A strict-correlation bound on the ground state of six electrons hopping on 8 sites of a honeycomb lattice

A finite lattice model has six spin-½ electrons, at most two per site. Along two unit vectors at 60°, the sites are A (2,0), B (2,1), C (3,1), D (0,2), E (1,2), F (3,2), G (1,3), H (2,3):

    A
     B C
  D E   F
     G H

The Coulomb pair energy 60/r is rounded to w = 60, 35, 30, 23, 20 at squared distances r² = 1, 3, 4, 7, 9. A pair on one site has w = 180. With n_i counting the particles on site i, the Hamiltonian is Ĥ = T + W, where W is the total repulsion and T hops with amplitude −t = −10 along the bonds AB, BC, BE, CF, DE, EG, FH, GH. E₀ is its lowest eigenvalue.

Bounds are rounded outwards (lower ones down, upper ones up). Gaps come from the printed numbers.

The pair energies are
    A   B   C   D   E   F   G   H
A 180  60  35  30  35  23  23  20
B     180  60  35  60  35  35  30
C         180  23  35  60  30  35
D             180  60  20  35  23
E                 180  30  60  35
F                     180  35  60
G                         180  60
H                             180

Upper bounds. Without hopping, the best configuration (list of occupied sites) is ACDFGH, with repulsion 512, so E₀ ≤ 512. A trial vector from diagonalizing 3136 states of least |S_z| gives E₀ ≤ 488.80, with ⟨n⟩ = A 0.99, B 0.31, C 0.76, D 0.99, E 0.31, F 0.93, G 0.76, H 0.93 (rounding makes them total 5.98). Gaps are relative to the 23.20 that hopping gains.

Lower bounds. For any potential u, Ĥ = (T + Σ u_i n_i) + (W − Σ u_i n_i). The first part describes free fermions, and is at least the sum of its lowest filled levels, which are rounded down here. The second is classical, and is at least its minimum over the 784 configurations.
1. Take u = 0. The filled levels sum to −2·21.94 − 2·12.95 − 2·11.94 = −93.66. The classical minimum is 512, at ACDFGH. So E₀ ≥ 418.34 (gap 304%).
2. Take the mean field of the trial occupations, Σ_{j≠i} w_ij ⟨n_j⟩ + 90⟨n_i⟩, rounded and shifted: u = (0, 41, 34, 0, 41, 42, 34, 42). The filled levels sum to −2·3.20 − 2·2.00 + 2·19.72 = 29.04. The classical minimum is 512 − 152 = 360, at ACDFGH. So E₀ ≥ 389.04 (gap 430%).
3. Maximize over u, which is Kohn–Sham theory with the strictly correlated functional, and round: u = (1, 21, 9, 1, 21, 0, 9, 0). The filled levels sum to −2·15.21 − 2·5.94 − 2·4.24 = −50.78. The classical minimum is 524 − 32 = 492, at ABDFGH (tied with ACDEFH and ACDFGH). So E₀ ≥ 441.22 (gap 205%).

Before u is rounded, mixtures of the free ground states and of the classical minima share one density, A 1.00, B 0.46, C 0.54, D 1.00, E 0.46, F 1.00, G 0.54, H 1.00 (uncertified). The determinant of the filled levels is itself a trial state, with energy at most 613.2, which is worse than not hopping at all. The gap of 47.58 has two sources: the trial vector lies 37.24 above step 3's sum of levels and 10.34 above its classical minimum. Eight of the vector's likeliest configurations are
configuration | repulsion W | Σu | W − Σu above its minimum | probability
ACDFGH | 512 | 20 | 0 | 0.388
ABDFGH | 524 | 32 | 0 | 0.178
ACDEFH | 524 | 32 | 0 | 0.178
ABCDGH | 534 | 41 | 1 | 0.041
ACDEFG | 534 | 41 | 1 | 0.041
ABDEFH | 556 | 44 | 20 | 0.028
ABCDFG | 539 | 41 | 6 | 0.015
ACDEGH | 539 | 41 | 6 | 0.015

Changing the hopping, with u optimized anew and each gap relative to that hopping's gain:
t | E₀ ≥, with u = 0 | E₀ ≥, best u | E₀ ≤ | gap
1 | 502.6 | 507.170 | 511.724 | 1650%
3 | 483.9 | 495.23 | 509.58 | 593%
10 | 418.3 | 441.22 | 488.80 | 205%
30 | 231.0 | 273.65 | 367.24 | 65%
100 | −424.5 | −345.27 | −221.75 | 17%